A lower bound from overlapping impurity models for linear [3]phenylene in the Hubbard model

The molecule is C₁₈H₁₀, with the SMILES C1=CC=C2C(=C1)C1=CC3=C4C=CC=CC4=C3C=C21. Its 18 carbons, numbered in that order, have one π orbital each, and the 22 bonds are 1–2–3–4–5–6, 7–8–…–18, 1–6, 4–18, 5–7, 7–18, 9–16 and 10–15. The Hamiltonian is H = −t Σ hᵢⱼ + U Σ nᵢ↑nᵢ↓, where hᵢⱼ = Σσ (c†ᵢσ cⱼσ + h.c.) hops along a bond. Here t = 1 and U = 2, so energies are in units of t.

We bound E₀, the lowest energy of this finite lattice model with 18 π electrons, by writing H as small impurity models plus free electrons.

Bounds are rounded outwards (lower ones down, upper ones up). Gaps and their percentages come from the printed numbers.

The Hückel levels are ±2.635, ±2.356, ±1.721, ±1.477, ±1.328, ±1.095, ±0.829, ±0.801 and ±0.262, so 18 free electrons close a shell below a gap of 0.524. The best determinant found, which breaks spin symmetry with |n↑ − n↓| up to 0.28, gives −16.037 and a matrix-product state of bond dimension 320 gives E₀ ≤ −17.205. The difference, 1.168, serves as the correlation energy.

Let P be the spin-summed density matrix of free electrons at a temperature τ. For τ = 0.5, the best of seven tried for single atoms, the chemical potential is 0.00 and the occupations, each rounded from its full value, are 1.99, 1.98, 1.94, 1.90, 1.87, 1.80, 1.68, 1.66, 1.26, 0.74, 0.34, 0.32, 0.20, 0.13, 0.10, 0.06, 0.02 and 0.01. In P, atom i is tied to just one other orbital, its bath fᵢ ∝ Σ Pᵢⱼcⱼ over j ≠ i. Since 2n↑n↓ = (n − 1)² + (n − 1), we take from H, for each atom, the two-orbital piece (nᵢ − 1)² − vΣσ(c†ᵢσfᵢσ + h.c.), with fᵢ normalized. What remains has no interaction, and the lowest energies of all the parts add up to a lower bound, although the fᵢ overlap. A piece's lowest energy is 0.5 − √(0.25 + 4v²). Below, fᵢ is row i of 100P, rounded and without its smallest entries, for the first of the equivalent atoms; v is tuned; and the slack is the piece's mean in the symmetry-averaged trial state less its bound.

atoms | fᵢ ∝ | v | energy ≥ | slack
1, 2, 12, 13 | 58c₆ + 57c₂ − 15c₄ + 4c₁₇ − 3c₇ | 0.46 | −0.5471 | 0.063
3, 6, 11, 14 | 58c₂ + 54c₄ − 16c₆ − 11c₇ − 7c₁₇ + 3c₉ | 0.52 | −0.6540 | 0.053
4, 5, 10, 15 | 54c₃ + 43c₅ + 40c₁₈ − 15c₁ − 12c₈ − 4c₁₆ + 3c₁₀ | 0.43 | −0.4948 | 0.087
7, 9, 16, 18 | 55c₈ + 42c₁₈ + 40c₅ − 11c₃ − 11c₁₆ − 4c₁₀ − 3c₁ + 3c₁₄ | 0.38 | −0.4098 | 0.109
8, 17 | 55c₇ + 55c₉ − 12c₄ − 12c₁₅ − 12c₁₇ − 7c₆ − 7c₁₁ + 4c₂ + 4c₁₃ | 0.55 | −0.7084 | 0.046

The 18 pieces add up to at least −9.8396. H's one-body matrix less theirs has eigenvalues e = ±1.5878, ±1.3147, ±0.6361, ±0.4849, ±0.3178, ±0.1436, ±0.0578, ±0.0023 and ±0.0012, and the remainder is Σ e(n − 1) over those orbitals. With 18 electrons Σ e(n − 1) is at least −9.093, so E₀ ≥ −9.093 − 9.8396 = −18.9326. The 18 pieces' slacks add up to 1.340, which is 78% of the 1.7276 between this and the upper bound. The pieces take so much hopping that the gap at the Fermi level shrinks from 0.524 to almost nothing in the remainder.

With P unrounded, τ sets how far the baths reach. A piece can also be a bond with its baths (orthogonalized to it and each other), any one-body terms and tuned shares of U. Each bound is found and verified in about 0.1 s for atoms and 0.9 s for bonds, and gaps are shares of the correlation energy.

τ | neighbours' share of Σ Pᵢⱼ², i ≠ j | E₀ ≥ from 18 atoms | gap | E₀ ≥ from 22 bonds | gap
0.1 | 86% | −20.029 | 242% | −18.038 | 71%
0.2 | 88% | −19.489 | 196% | −18.056 | 73%
0.3 | 91% | −19.160 | 167% | −18.063 | 73%
0.5 | 95% | −18.918 | 147% | −18.003 | 68%
0.7 | 97% | −18.998 | 154% | −17.983 | 67%
1 | 99% | −19.293 | 179% | −18.043 | 72%
2 | 99.9% | −19.774 | 220% | −18.190 | 84%

At τ = 0.7, the 34 connected triples with their baths (up to six orbitals, 47 s) give E₀ ≥ −17.626, a gap of 36%. Without baths, the bounds and gaps are −25.011 (668%) for atoms, −22.880 (486%) for bonds, −20.346 (269%) for triples and −19.071 (160%) for connected sets of four. At best, −17.626 ≤ E₀ ≤ −17.205. At other U, the best of those temperatures give:

U | best determinant | E₀ ≤ | τ | E₀ ≥ from atoms | gap | τ | E₀ ≥ from bonds | gap
0.5 | −22.760 | −22.833 | 0.2 | −23.113 | 384% | 0.1 | −22.906 | 100%
1 | −20.510 | −20.805 | 0.3 | −21.548 | 252% | 0.1 | −21.029 | 76%
4 | −9.907 | −11.903 | 1 | −14.913 | 151% | 1 | −13.052 | 58%
8 | −5.343 | −6.815 | 2 | −9.833 | 205% | 2 | −7.805 | 67%